A lower bound worked in full for doublet BeP, (3e, 4o)

The bond length is set to 1.91 Å. H is the Coulomb Hamiltonian of 3 electrons in the 4 natural orbitals of a ²B₁ CASSCF/cc-pVDZ solution, with 8 inner orbitals (6 a₁, 1 b₁, 1 b₂) kept full.

Orbitals (C2v labels; main atomic weights):
1 (b₂): π; P 3p 79%, Be 2p 21%
2 (b₁): P 3pπ
3 (b₂): π*; Be 2p 77%, P 3p 21%
4 (b₁): π*; Be 2p 83%, P 3p 12%

With E_pq = Σ_σ a†_pσ a_qσ, and leaving out the constant energy of the nuclei and inner orbitals, H = Σ h_pq E_pq + ½ Σ (pq|rs)(E_pq E_rs − δ_qr E_ps). The integrals below, rounded to whole millihartrees (mEh), define this finite model, whose lower bounds say nothing about the continuum. Those not related to them by permutation symmetry are zero.
h₁₁ = −930, h₂₂ = −952, h₃₃ = −676, h₄₄ = −656, h₁₃ = −97, h₂₄ = 65
(11|11) = 343, (22|22) = 369, (33|33) = 323, (44|44) = 331, (11|22) = 320, (11|33) = 313, (11|44) = 287, (22|33) = 291, (22|44) = 309, (33|44) = 298
(12|12) = 17, (13|13) = 80, (14|14) = 8, (23|23) = 9, (24|24) = 69, (34|34) = 14
(11|13) = 44, (11|24) = −32, (12|14) = −3, (12|23) = 6, (12|34) = −11, (13|22) = 49, (13|24) = −58, (13|33) = 5, (13|44) = −4, (14|23) = −8, (14|34) = −2, (22|24) = −53, (23|34) = −1, (24|33) = −6, (24|44) = 5

Enclose its lowest doublet energy E by a trial state and a certificate short enough to check.

Energy bounds are rounded outwards (lower ones down, upper ones up), and floors on eigenvalues and the certificate's constant are rounded down. Gaps come from the printed energies.

The determinant Φ with occupations |2100⟩ has E₀ = 2h₁₁ + h₂₂ + (11|11) + 2(11|22) − (12|12) = −1846. These orthogonal functions have its spin:
E₃₁²Φ/2, with coupling to Φ (13|13) = 80, lies −2h₁₁ + 2h₃₃ − (11|11) + (33|33) − 2(11|22) + 2(22|33) + (12|12) − (23|23) = 438 above it
E₃₁E₄₂Φ, with squared norm 2 and coupling to Φ 2(13|24) − (14|23) = −108
E₃₂E₂₁Φ, with squared norm 2 and coupling to Φ h₁₃ + (11|13) + (12|23) + (13|22) = 2
On Φ and these, H − E₀ has the lower triangle [0; 80, 438; −108, −105, 1102; 2, −55, 32, 345]. The coefficients 1, −0.16, 0.08, −0.03 give E ≤ −1846 − 22.4175/1.0402 ≤ −1867.55. Full CI, which is numerically exact, gives E ≤ −1868.911, so the correlation energy E₀ − E is 22.911 mEh.

On 3 electrons, H is a sum over pairs of K = (h + h′)/2 + v, where h and h′ act on the pair's two electrons and v is their repulsion. A doublet has on average 1.5 singlet and 1.5 triplet pairs. Each costs at least K's lowest eigenvalue for its spin (the D condition). The normalized pair 11 has 2×(−930)/2 + 343 = −587.0, and 12 has (−930 − 952)/2 + 320 ± 17. Here are K's blocks, as rounded lower triangles, each with a floor on its eigenvalues that was proved by exact elimination.
Singlet 11, 13, 22, 24, 33, 44: [−587.0; −6.4, −410.0; 17.0, 8.5, −583.0; −4.2, −19.0, −29.0, −426.0; 80.0, −61.5, 9.0, −1.4, −353.0; 8.0, −2.8, 69.0, 53.0, 14.0, −325.0] ≥ −622.3
Singlet 12, 14, 23, 34: [−604.0; −2.5, −498.0; 6.5, −69.0, −514.0; −66.0, −54.5, 25.5, −354.0] ≥ −622.7
Triplet 12, 14, 23, 34: [−638.0; 3.5, −514.0; 5.5, 47.0, −532.0; −50.0, −50.5, −27.5, −382.0] ≥ −647.8
Triplet 13, 24: [−570.0; −3.0, −564.0] ≥ −571.3
So E ≥ −1.5×622.7 − 1.5×647.8 ≥ −1905.8, a gap of 161% of the correlation energy.

Holes give the Q condition. The full shell has the Fock elements F₁₁ = −930 + 343 + 2×320 − 17 + 2×313 − 80 + 2×287 − 8 = 1148, F₂₂ = −952 + 369 + 2×320 − 17 + 2×291 − 9 + 2×309 − 69 = 1162, F₃₃ = −676 + 323 + 2×313 − 80 + 2×291 − 9 + 2×298 − 14 = 1348, F₄₄ = −656 + 331 + 2×287 − 8 + 2×309 − 69 + 2×298 − 14 = 1372, F₁₃ = 38 and F₂₄ = −55, and the energy tr(h + F) = 1816. Its 5 holes have −F for h and the same repulsion, and form 4 singlet and 6 triplet pairs.
Singlet 11, 13, 22, 24, 33, 44: [−231.0; 48.8, −231.0; 17.0, 8.5, −212.0; −4.2, −19.0, −55.5, −255.5; 80.0, −6.4, 9.0, −1.4, −351.0; 8.0, −2.8, 69.0, 26.5, 14.0, −355.0] ≥ −404.3
Singlet 12, 14, 23, 34: [−240.5; −21.3, −335.0; 45.5, −69.0, −327.5; −66.0, −15.5, 6.8, −368.0] ≥ −404.5
Triplet 12, 14, 23, 34: [−274.5; −15.3, −351.0; −33.5, 47.0, −345.5; −50.0, −11.5, −8.8, −396.0] ≥ −419.8
Triplet 13, 24: [−391.0; −3.0, −393.5] ≥ −395.5
So E ≥ 1816 − 4×404.5 − 6×419.8 = −2320.8, a gap of 1972%.

Subtracting squares first does better. Let γ_pq = ⟨E_pq⟩ and Γ_pq,rs = Σ_στ ⟨a†_pσ a†_qτ a_sτ a_rσ⟩ = Γ_qp,sr = Γ_rs,pq in a real state, so that ⟨H⟩ = Σ h_pq γ_pq + ½ Σ (pr|qs) Γ_pq,rs. ‖B‖² is ⟨B†B⟩ summed over any spin components, P†_pq = a†_p↑a†_q↓ + a†_q↑a†_p↓ (one term if p = q), and σ_pq = a†_p σ a_q with Pauli's matrices.
s₁ = ‖E₁₃ − 0.6E₂₄ + 0.23E₃₁ − 0.22E₄₂‖² = 0.0529γ₁₁ + 0.0484γ₂₂ + γ₃₃ + 0.36γ₄₄ + 1.0529Γ₁₃,₃₁ + 0.4084Γ₂₄,₄₂ + 0.46Γ₁₁,₃₃ − 0.716Γ₁₂,₃₄ − 1.3012Γ₁₄,₃₂ + 0.264Γ₂₂,₄₄
s₂ = ‖P†₂₂ + 0.64P†₁₁ − 0.15P†₂₄ + 0.14P†₁₃‖² = 1.4938 − 0.4292γ₁₁ − 1.0225γ₂₂ − 0.0196γ₃₃ − 0.0225γ₄₄ − 0.1792γ₁₃ + 0.3γ₂₄ + 0.2048Γ₁₁,₁₁ + 0.0196Γ₁₃,₁₃ + 0.0196Γ₁₃,₃₁ + 0.5Γ₂₂,₂₂ + 0.0225Γ₂₄,₂₄ + 0.0225Γ₂₄,₄₂ + 0.1792Γ₁₁,₁₃ + 0.64Γ₁₁,₂₂ − 0.192Γ₁₁,₂₄ + 0.28Γ₁₃,₂₂ − 0.042Γ₁₃,₂₄ − 0.042Γ₁₃,₄₂ − 0.3Γ₂₂,₂₄
s₃ = ‖σ₄₄ − 0.9σ₂₄ + 0.87σ₃₃ + 0.39σ₁₃‖² = 2.727γ₃₃ + 5.43γ₄₄ − 0.3042Γ₁₃,₁₃ − 0.1521Γ₁₃,₃₁ − 1.62Γ₂₄,₂₄ − 0.81Γ₂₄,₄₂ − 2.2707Γ₃₃,₃₃ − 1.74Γ₃₄,₃₄ − 3.48Γ₃₄,₄₃ − 3Γ₄₄,₄₄ − 2.0358Γ₁₃,₃₃ + 1.404Γ₁₄,₂₃ + 0.702Γ₁₄,₃₂ − 0.78Γ₁₄,₃₄ − 1.56Γ₁₄,₄₃ + 3.132Γ₂₃,₃₄ + 1.566Γ₂₃,₄₃ + 5.4Γ₂₄,₄₄
s₄ = ‖E₂₄ − 0.17E₃₁ + 0.14E₄₂ − 0.13E₂₂‖² = 0.0289γ₁₁ + 0.0365γ₂₂ + γ₄₄ − 0.26γ₂₄ + 0.0289Γ₁₃,₃₁ + 0.0169Γ₂₂,₂₂ + 1.0196Γ₂₄,₄₂ + 0.0442Γ₁₂,₃₂ − 0.34Γ₁₂,₃₄ − 0.0476Γ₁₄,₃₂ − 0.2964Γ₂₂,₂₄ + 0.28Γ₂₂,₄₄

In ⟨H⟩ − 92.9s₁ − 21.5s₂ − 9.7s₃ − 30.6s₄, these coefficients change:
constant: −1.4938×21.5 ≥ −32.12
γ₁₁: −930 − 0.0529×92.9 + 0.4292×21.5 − 0.0289×30.6 ≈ −926.57
γ₂₂: −952 − 0.0484×92.9 + 1.0225×21.5 − 0.0365×30.6 ≈ −935.63
γ₃₃: −676 − 92.9 + 0.0196×21.5 − 2.727×9.7 ≈ −794.93
γ₄₄: −656 − 0.36×92.9 + 0.0225×21.5 − 5.43×9.7 − 30.6 ≈ −772.23
γ₁₃: −194 + 0.1792×21.5 ≈ −190.15
γ₂₄: 130 − 0.3×21.5 + 0.26×30.6 ≈ 131.51
Γ₁₁,₁₁: 171.5 − 0.2048×21.5 ≈ 167.1
Γ₁₃,₁₃: 313 − 0.0196×21.5 + 0.3042×9.7 ≈ 315.53
Γ₁₃,₃₁: 80 − 1.0529×92.9 − 0.0196×21.5 + 0.1521×9.7 − 0.0289×30.6 ≈ −17.64
Γ₂₂,₂₂: 184.5 − 0.5×21.5 − 0.0169×30.6 ≈ 173.23
Γ₂₄,₂₄: 309 − 0.0225×21.5 + 1.62×9.7 ≈ 324.23
Γ₂₄,₄₂: 69 − 0.4084×92.9 − 0.0225×21.5 + 0.81×9.7 − 1.0196×30.6 ≈ 7.23
Γ₃₃,₃₃: 161.5 + 2.2707×9.7 ≈ 183.53
Γ₃₄,₃₄: 298 + 1.74×9.7 ≈ 314.88
Γ₃₄,₄₃: 14 + 3.48×9.7 ≈ 47.76
Γ₄₄,₄₄: 165.5 + 3×9.7 = 194.6
Γ₁₁,₁₃: 88 − 0.1792×21.5 ≈ 84.15
Γ₁₁,₂₂: 17 − 0.64×21.5 = 3.24
Γ₁₁,₂₄: −6 + 0.192×21.5 ≈ −1.87
Γ₁₁,₃₃: 80 − 0.46×92.9 ≈ 37.27
Γ₁₂,₃₂: 98 − 0.0442×30.6 ≈ 96.65
Γ₁₂,₃₄: −116 + 0.716×92.9 + 0.34×30.6 ≈ −39.08
Γ₁₃,₂₂: 12 − 0.28×21.5 = 5.98
Γ₁₃,₂₄: −22 + 0.042×21.5 ≈ −21.1
Γ₁₃,₃₃: 10 + 2.0358×9.7 ≈ 29.75
Γ₁₃,₄₂: −16 + 0.042×21.5 ≈ −15.1
Γ₁₄,₂₃: −22 − 1.404×9.7 ≈ −35.62
Γ₁₄,₃₂: −116 + 1.3012×92.9 − 0.702×9.7 + 0.0476×30.6 ≈ −0.47
Γ₁₄,₃₄: −8 + 0.78×9.7 ≈ −0.43
Γ₁₄,₄₃: −4 + 1.56×9.7 ≈ 11.13
Γ₂₂,₂₄: −106 + 0.3×21.5 + 0.2964×30.6 ≈ −90.48
Γ₂₂,₄₄: 69 − 0.264×92.9 − 0.28×30.6 ≈ 35.91
Γ₂₃,₃₄: −2 − 3.132×9.7 ≈ −32.38
Γ₂₃,₄₃: −12 − 1.566×9.7 ≈ −27.19
Γ₂₄,₄₄: 10 − 5.4×9.7 = −42.38
Sharing each, unrounded, among its equal moments gives new integrals, and a new K.
Singlet 11, 13, 22, 24, 33, 44: [−592.38; −7.73, −562.87; 3.24, 4.23, −589.16; −1.32, −18.10, −17.48, −522.47; 37.27, −46.19, 9.00, −1.41, −427.88; 8.00, −2.83, 35.91, 16.53, 14.00, −383.03] ≥ −600.75
Singlet 12, 14, 23, 34: [−594.10; −2.12, −554.40; 6.79, −18.05, −565.28; −27.54, −42.19, 3.09, −420.95] ≥ −600.72
Triplet 12, 14, 23, 34: [−628.10; 3.88, −570.40; 5.21, −17.57, −583.28; −11.54, −53.32, −35.47, −516.46] ≥ −629.36
Triplet 13, 24: [−527.58; −3.00, −536.93] ≥ −537.82
So E ≥ −32.12 − 1.5×600.75 − 1.5×629.36 ≥ −1877.29, a gap of 37%, and with the short trial state −1877.29 ≤ E ≤ −1867.55.

What each square buys, with the weights optimized afresh each time:
square | E ≥ with those up to it | E ≥ with all but it
s₁ | −1893.0 | −1898.4
s₂ | −1883.5 | −1889.8
s₃ | −1879.9 | −1882.6
s₄ | −1877.3 | −1879.9

A semidefinite program over all squares of aa, a†a† and a†a (DQG) certifies −1872.31 (a gap of 15%, in 0.02 s). Adding T1 and T2′, the sums of two squares of cubic operators whose three-electron terms cancel, gives −1869.272 (a gap of 1.6%, in 0.05 s).